Lower bounds from smaller clusters, for charges (−2, −2, +3, +3) of masses (3, 3, 1, 1) in a plane

Four point charges move in a continuous plane, with H = Σ pᵢ²/2mᵢ + Σᵢ<ⱼ qᵢqⱼ/rᵢⱼ and ħ = 1. Particles 1 to 4 have charges −2, −2, +3, +3 and masses 3, 3, 1, 1. E is the bottom of the spectrum, at zero total momentum, with identical particles symmetric in space. Labels such as 13 name groups of particles. Bound E by splitting H.

Bounds are rounded outwards (lower ones down, upper ones up). Gaps, and percentages of them, come from the printed numbers.

If H is split into pieces, E is at least the sum of their ground energies. An attraction −g/r with kinetic energy νk²/2, where the momentum k is conjugate to the separation, has the ground energy −2g²/ν. An isolated pair has ν = 1/mᵢ + 1/mⱼ:
attracting pairs | g | ν | energy alone
13, 14, 23, 24 | 6 | 4/3 | −54

Drop the repulsions (12, 34) and divide each particle's kinetic energy equally among its attractions. Rounded down, the pairs get ν₁₃ = ν₁₄ = ν₂₃ = ν₂₄ = 2/3, so E ≥ −2[4 × 36/(2/3)] = −432.00. Tuning the shares was found to gain under 1%.

At zero total momentum p₁ can be eliminated, and any combination Σcₙpₙ with cⱼ − cᵢ = 1 (and c₁ = 0) is conjugate to the separation of i and j. A semidefinite program picks
k₁₃ = 0.423p₂ + p₃ + 0.268p₄, ν₁₃ = 0.931
k₁₄ = 0.423p₂ + 0.268p₃ + p₄, ν₁₄ = 0.931
k₂₃ = −0.423p₂ + 0.577p₃ − 0.155p₄, ν₂₃ = 0.931
k₂₄ = −0.423p₂ − 0.155p₃ + 0.577p₄, ν₂₄ = 0.931
To three decimals, Σνk² is 0.666p₂² + 1.33p₃² + 1.33p₄² + 0.666p₂·p₃ + 0.666p₂·p₄ + 0.665p₃·p₄, and twice the kinetic energy is 0.667p₂² + 1.333p₃² + 1.333p₄² + 0.667p₂·p₃ + 0.667p₂·p₄ + 0.667p₃·p₄. Unrounded, the latter minus the former is positive semidefinite. So E ≥ −2[4 × 36/0.931] ≥ −309.35.

A triple can also keep part of a repulsion. Each takes a positive part of the kinetic form, which fixes its three ν (rounded here, with their shares of the isolated values; the rest of each is spent in triples that lack that pair). Its energy is at least inf (hφ)/φ for its Hamiltonian h and any φ > 0 (Barta). Here log φ is a polynomial of 255 terms in compactified distances, and Bernstein expansions verify the infimum. With optimized shares:
134 (and likewise 234): potential −3.6/r₁₃ − 3.6/r₁₄ + 4.5/r₃₄, with ν₁₃ = 0.6228 (47%), ν₁₄ = 0.6228 (47%), ν₃₄ = 0.3167 (16%). Its pair 13 alone would have −41.62, and the triple is above −42.746.
123 (and likewise 124): potential −2.4/r₁₃ − 2.4/r₂₃ + 2/r₁₂, with ν₁₃ = 0.5771 (43%), ν₂₃ = 0.5771 (43%), ν₁₂ = 0.0408 (6.1%). Its pair 13 alone would have −19.96, and the triple is above −28.385.
So E ≥ −2 × 42.746 − 2 × 28.385 ≥ −142.27.

From above, 200 correlated Gaussians give E ≤ −115.22, in ball arithmetic. Relative to that energy:
pieces | E ≥ | gap | seconds
pairs, equal shares | −432.00 | 275% | –
pairs, mixed momenta | −309.35 | 168% | 0.03
triples | −142.27 | 23% | 140
Thus −142.27 ≤ E ≤ −115.22, from the row for triples. Triples close 86% of the gap that pairs leave.

The rest is uncertified. The triples' own trial energies add up to −140.77, so up to about 5.5% of their gap comes from bounding them, and the rest from the splitting. With the repulsions dropped, the best triples would give about −292. In the Gaussian state the repulsion is 36.0 (12) and 62.0 (34), or 50% of the pairs' gap of 194.13. Each triple's mean in that state exceeds its bound. The last column is the loss, relative to |E|, of the best splitting without that triple and its copies.
triple | mean | excess, over all copies | loss without it
134 (×2) | −34.576 | 16.340 | 66%
123 (×2) | −23.036 | 10.698 | 39%

The relaxations' optimal ⟨1/r⟩, beside the Gaussian state's:
pairs | coupling | pairs' optimum | triples' optimum | Gaussians
12 | +4 | dropped | 7.7 | 9.01
13, 14, 23, 24 | −6 | 25.8 | 15 | 13.7
34 | +9 | dropped | 5.2 | 6.89